NH₂⁸⁺ as an isosceles triangle with an apex of 90°: a lower bound from the local energy, built term by term

An electron moves around these fixed nuclei, with positions (x, y, z) in bohr:
  1: charge 7 at (−0.002, 0, 0)
  2: charge 1 at (0.352, 0.354, 0)
  3: charge 1 at (0.352, −0.354, 0)
E is the ground-state energy. In atomic units, without the constant repulsion between the nuclei, H = −∇²/2 + V, where V is the sum over the nuclei of −(charge)/(distance from the nucleus). Write Δ for ∇².
A variational calculation with many Gaussians gives E ≈ −28.509 (computed). The task is to prove a lower bound without a basis set.

Terms that are alike share a coefficient, and are written as sums:
  Σ is over all the nuclei
  Σ_A is over nucleus 1
  Σ_B is over nuclei 2 and 3
  Σ_K is over the pairs (1, 2) and (1, 3), 0.50 apart
  Σ_L is over the pair (2, 3), 0.71 apart
  Σ_T is over the triple (1, 2, 3)
Inside a sum, a, b and d are the electron's distances from the first, second and third nucleus. So |∇a| = 1 and Δa = 2/a, and c = ∇a·∇b is the cosine of the angle between the directions to the two nuclei. Also r² = x² + y² + z².

The local energy of φ = exp(−S) is
  W = Hφ/φ = V + ΔS/2 − |∇S|²/2.
For any state ψ, integration by parts gives ⟨ψ|H − W|ψ⟩ = ∫|∇ψ − ψ∇φ/φ|²/2 ≥ 0, so E ≥ inf W (Barta's inequality). Here S must be finite inside the region. It may have cusps, but no kink across a surface, which would add a delta function to W. W is concave in the coefficients of S, so optimizing them is a convex problem with one constraint for each configuration, and only a few constraints are active. Adding a multiple of f to S changes W at the rate Δf/2 − ∇S·∇f. It can raise the best bound by at most its coefficient times the sum of these rates, weighted by the active constraints' Lagrange multipliers. Limits are for ε → 0⁺. Where W diverges, the constraint is that its leading coefficient is not negative, and the rates are those of that coefficient. The rates use the printed coefficients. Multipliers and optimized values are only computed. The multipliers add up to 1, apart from those where W diverges, and negligible ones are left out. “Proved” means that W ≥ the bound was verified for all configurations by interval arithmetic on boxes, with 1/r as a coordinate far away, and with each pole bounded through its coefficient. Proved bounds are rounded down, and the gaps and their percentages come from the bounds and E as printed.

Start with S = α Σ_A(a) + β Σ_B(a), a product of orbitals on all the nuclei. W's poles at the nuclei must not be negative, so α ≥ 7 and β ≥ 1. But far away all the ∇a are parallel, so |∇S|² tends to at least 81, and the best bound is only −81/2. S needs each cusp only near its own nucleus.

Each new term comes from a scan of simple ones, with additive constants sized from the variational calculation. Every candidate in turn is added, with all the coefficients roughly optimized, and one is picked by how close its bound comes to the computed E, with a penalty for a long formula. The other candidates shown are sampled afterwards, favouring those that gain, but leaving out any that beat it or nearly tie. Pairs of the candidates shown are tried too, though some may be skipped. A pair is kept only if it looks clearly better than those tried that include the term picked and have no tiny coefficient. The search also tries dropping a term that it added earlier. These tries are reported only when they are adopted.

Round 1. About 180 candidates are tried for a term γf, including these:
  f = x/(0.01 + r²), Δf = 8r²x/(0.01 + r²)³ − 10x/(0.01 + r²)².
  f = ln(2 Σ_A(exp(−6a)) + Σ_B(exp(−6a))).
  f = x/√(0.01 + r²), Δf = 3r²x/((0.01 + r²)²√(0.01 + r²)) − 5x/((0.01 + r²)√(0.01 + r²)).
  f = Σ_K((a − b)²), Δf = Σ_K(12 − 4a/b − 4b/a − 4c).
  f = Σ_B(ln(0.5 + a)), Δf = Σ_B(2/(a(0.5 + a)) − 1/(0.5 + a)²).
  f = Σ_K(ln(0.1 + (a − b)²)), Δf = Σ_K(4(a − b)/(a(0.1 + (a − b)²)) − 4(a − b)/(b(0.1 + (a − b)²)) + 4(1 − c)/(0.1 + (a − b)²) + 8(a − b)²(c − 1)/(0.1 + (a − b)²)²).
  f = ln(Σ(exp(−6a))), for which, with m for the sum, ∇m = Σ((−6 exp(−6a))∇a), Δm = Σ((36 − 12/a) exp(−6a)) and Δf = Δm/m − |∇m|²/m².
With all the coefficients optimized again:
  f | best γ | bound
  x/(0.01 + r²) | no gain (meaning under about 1% of what is left to gain)
  ln(2 Σ_A(exp(−6a)) + Σ_B(exp(−6a))) | −0.17 | −28.9
  x/√(0.01 + r²) | no gain
  Σ_K((a − b)²) | −0.45 | −29.7
  Σ_B(ln(0.5 + a)) | 2.1 | −33.5
  Σ_K(ln(0.1 + (a − b)²)) | −0.13 | −30.4
  ln(Σ(exp(−6a))) | −0.16 | −29.0
Keep ln(2 Σ_A(exp(−6a)) + Σ_B(exp(−6a))), so that S = α Σ_A(a) + β Σ_B(a) + γ ln(2 Σ_A(exp(−6a)) + Σ_B(exp(−6a))).
With γ = −0.17, β = 0.09 and α = 6.06, E ≥ −28.91 is proved, which leaves a gap of 0.40 to the computed E.
At the optimum, the active constraints are:
  (1) (0.19, 0, 0.17), 0.26 from nucleus 1: multiplier 0.595
  (2) (−0.088, 0.001, 0.001), 0.086 from nucleus 1: multiplier 0.4
  (3) (0.37, 0.37, 0), 0.024 from nucleus 2: multiplier 0.005

Round 2. About 170 candidates are tried for a term δf, including these:
  f = Σ_T(ln(a² + b² + d²)).
  f = 1/(0.01 + r²), Δf = 8r²/(0.01 + r²)³ − 6/(0.01 + r²)².
  f = Σ_B(ln(0.03 + a²)), Δf = Σ_B(6/(0.03 + a²) − 4a²/(0.03 + a²)²).
  f = ln(Σ(exp(−8a))), for which, with m for the sum, ∇m = Σ((−8 exp(−8a))∇a), Δm = Σ((64 − 16/a) exp(−8a)) and Δf = Δm/m − |∇m|²/m².
  f = Σ_L(ab/(a + b)), Δf = Σ_L(2a/(b(a + b)) + 2b/(a(a + b)) + 2c/(a + b) − 2a(2 + c)/(a + b)² − 2b(2 + c)/(a + b)² + 4ab(1 + c)/(a + b)³).
  f = Σ_L(1/(a² + b²)), Δf = Σ_L(−12/(a² + b²)² + 8a²/(a² + b²)³ + 8b²/(a² + b²)³ + 16abc/(a² + b²)³).
With all the coefficients optimized again:
  f | rates at (1), (2), (3) | weighted sum | best δ | bound
  Σ_T(ln(a² + b² + d²)) | 9.9, −12, −13 | 1.0 | 0.012 | −28.89
  1/(0.01 + r²) | 700, 47, 100 | 440 | no gain
  Σ_B(ln(0.03 + a²)) | 12, −30, 74 | −4.5 | −0.039 | −28.86
  ln(Σ(exp(−8a))) | 26, −32, −270 | 1.3 | 0.10 | −28.76
  Σ_L(ab/(a + b)) | 0.36, −2.3, 31 | −0.55 | −0.085 | −28.86
  Σ_L(1/(a² + b²)) | −27, 28, 22 | −4.8 | −0.0020 | −28.89
Keep ln(Σ(exp(−8a))), so that S = α Σ_A(a) + β Σ_B(a) + γ ln(2 Σ_A(exp(−6a)) + Σ_B(exp(−6a))) + δ ln(Σ(exp(−8a))).
With δ = 0.1, γ = −0.336, β = 0.06 and α = 5.88, E ≥ −28.77 is proved, which leaves a gap of 0.26.
At the optimum, the active constraints are:
  (1) (0.1, 0, 0.17), 0.20 from nucleus 1: multiplier 0.39
  (2) (−0.09, 0, 0), 0.088 from nucleus 1: multiplier 0.38
  (3) (0.28, 0.09, 0.09), 0.29 from nucleus 2: multiplier 0.23

Round 3. About 160 candidates are tried for a term ηf, including these:
  f = √(0.1 + r²), Δf = 3/√(0.1 + r²) − r²/((0.1 + r²)√(0.1 + r²)).
  f = (x³ − 3xy²)/(0.01 + r²)³, Δf = −54x³/(0.01 + r²)⁴ + 162xy²/(0.01 + r²)⁴ + 48r²x³/(0.01 + r²)⁵ − 144r²xy²/(0.01 + r²)⁵.
  f = Σ_K(ln(a + b)), Δf = Σ_K(2/(a(a + b)) + 2/(b(a + b)) − 2(1 + c)/(a + b)²).
  f = Σ_B(a²/(0.5 + a)), Δf = Σ_B(6/(0.5 + a) − 6a/(0.5 + a)² + 2a²/(0.5 + a)³).
  f = Σ_K(1/(a² + b²)), Δf = Σ_K(−12/(a² + b²)² + 8a²/(a² + b²)³ + 8b²/(a² + b²)³ + 16abc/(a² + b²)³).
  f = z²/(0.01 + r²), Δf = 2/(0.01 + r²) − 14z²/(0.01 + r²)² + 8r²z²/(0.01 + r²)³.
  f = x/(0.1 + r²)², Δf = 24r²x/(0.1 + r²)⁴ − 20x/(0.1 + r²)³.
With all the coefficients optimized again:
  f | rates at (1), (2), (3) | weighted sum | best η | bound
  √(0.1 + r²) | −0.015, 2.5, −1.8 | 0.53 | 0.062 | −28.741
  (x³ − 3xy²)/(0.01 + r²)³ | −820, 110000, 11 | 41000 | 0.00000017 | −28.754
  Σ_K(ln(a + b)) | −5.0, −7.2, −2.5 | −5.3 | −0.027 | −28.617
  Σ_B(a²/(0.5 + a)) | 3.2, −5.6, 5.1 | 0.29 | 0.20 | −28.736
  Σ_K(1/(a² + b²)) | 36, 120, 11 | 62 | 0.00068 | −28.731
  z²/(0.01 + r²) | −35, 55, 6.5 | 8.7 | no gain
  x/(0.1 + r²)² | −220, 1100, −7.9 | 330 | 0.00062 | −28.689
Keep Σ_K(ln(a + b)), so that S = α Σ_A(a) + β Σ_B(a) + γ ln(2 Σ_A(exp(−6a)) + Σ_B(exp(−6a))) + δ ln(Σ(exp(−8a))) + η Σ_K(ln(a + b)).
With η = −0.03, δ = 0.1, γ = −0.34, β = 0.112 and α = 5.949, E ≥ −28.621 is proved, which leaves a gap of 0.11.
At the optimum, the active constraints are:
  (1) (0.04, 0, 0.23), 0.23 from nucleus 1: multiplier 0.69
  (2) (0.25, 0.12, 0.19), 0.32 from nucleus 2: multiplier 0.29
  (3) (−0.14, 0, 0), 0.14 from nucleus 1: multiplier 0.02
  (4) (ε − 0.002, 0, 0), on nucleus 1: εW → α − 5.72γ − 7.72δ + 3.99η − 7 (to three digits), multiplier 3.1

Round 4. About 160 candidates are tried for a term ζf, including these:
  f = ln(Σ(1/(0.05 + a²))), for which, with m for the sum, ∇m = Σ((−2a/(0.05 + a²)²)∇a), Δm = Σ(8a²/(0.05 + a²)³ − 6/(0.05 + a²)²) and Δf = Δm/m − |∇m|²/m².
  f = x/(0.01 + r²).
  f = z²/(0.1 + r²)², Δf = 2/(0.1 + r²)² − 28z²/(0.1 + r²)³ + 24r²z²/(0.1 + r²)⁴.
  f = x/(0.1 + r²), Δf = 8r²x/(0.1 + r²)³ − 10x/(0.1 + r²)².
  f = Σ_K(1/(0.03 + ab)), Δf = Σ_K(−2a/(b(0.03 + ab)²) − 2b/(a(0.03 + ab)²) − 2c/(0.03 + ab)² + 2a²/(0.03 + ab)³ + 2b²/(0.03 + ab)³ + 4abc/(0.03 + ab)³).
With all the coefficients optimized again:
  f | rates at (1), (2), (3), (4) | weighted sum | best ζ | bound
  ln(Σ(1/(0.05 + a²))) | 12, 7.2, −0.89, 0 | 10 | 0.0037 | −28.591
  x/(0.01 + r²) | −0.36, 13, 300, 0 | 9.5 | no gain
  z²/(0.1 + r²)² | −140, −6.6, 70, 0 | −97 | −0.000091 | −28.610
  x/(0.1 + r²) | −7.4, −14, 83, 0 | −7.5 | −0.00084 | −28.614
  Σ_K(1/(0.03 + ab)) | 340, 170, 670, −1100 | −3100 | −0.000026 | −28.586
Keep Σ_K(1/(0.03 + ab)), so that S = α Σ_A(a) + β Σ_B(a) + γ ln(2 Σ_A(exp(−6a)) + Σ_B(exp(−6a))) + δ ln(Σ(exp(−8a))) + η Σ_K(ln(a + b)) + ζ Σ_K(1/(0.03 + ab)).
With ζ = −0.00003, η = −0.036, δ = 0.08, γ = −0.294, β = 0.126 and α = 6.0633, E ≥ −28.589 is proved, which leaves a gap of 0.080.

So far, S = 6.0633 Σ_A(a) + 0.126 Σ_B(a) − 0.294 ln(2 Σ_A(exp(−6a)) + Σ_B(exp(−6a))) + 0.08 ln(Σ(exp(−8a))) − 0.036 Σ_K(ln(a + b)) − 0.00003 Σ_K(1/(0.03 + ab))
gives E ≥ −28.589. The gap is 0.28% of the binding energy, −E.

The search went further. Those steps are left out, as each gained little or was not proved, but they did lead to a better bound. The best one proved is E ≥ −28.572, which leaves a gap of 0.063, and comes from
  S = 6.0505 Σ_A(a) + 0.1214 Σ_B(a) − 0.32 ln(2 Σ_A(exp(−6a)) + Σ_B(exp(−6a))) + 0.094 ln(Σ(exp(−8a))) − 0.035 Σ_K(ln(a + b)) − 0.000025 Σ_K(1/(0.03 + ab)) + 0.000026z²/(0.03 + r²)² + 0.002 ln(5 Σ_A(exp(−15a)) + Σ_B(exp(−15a))).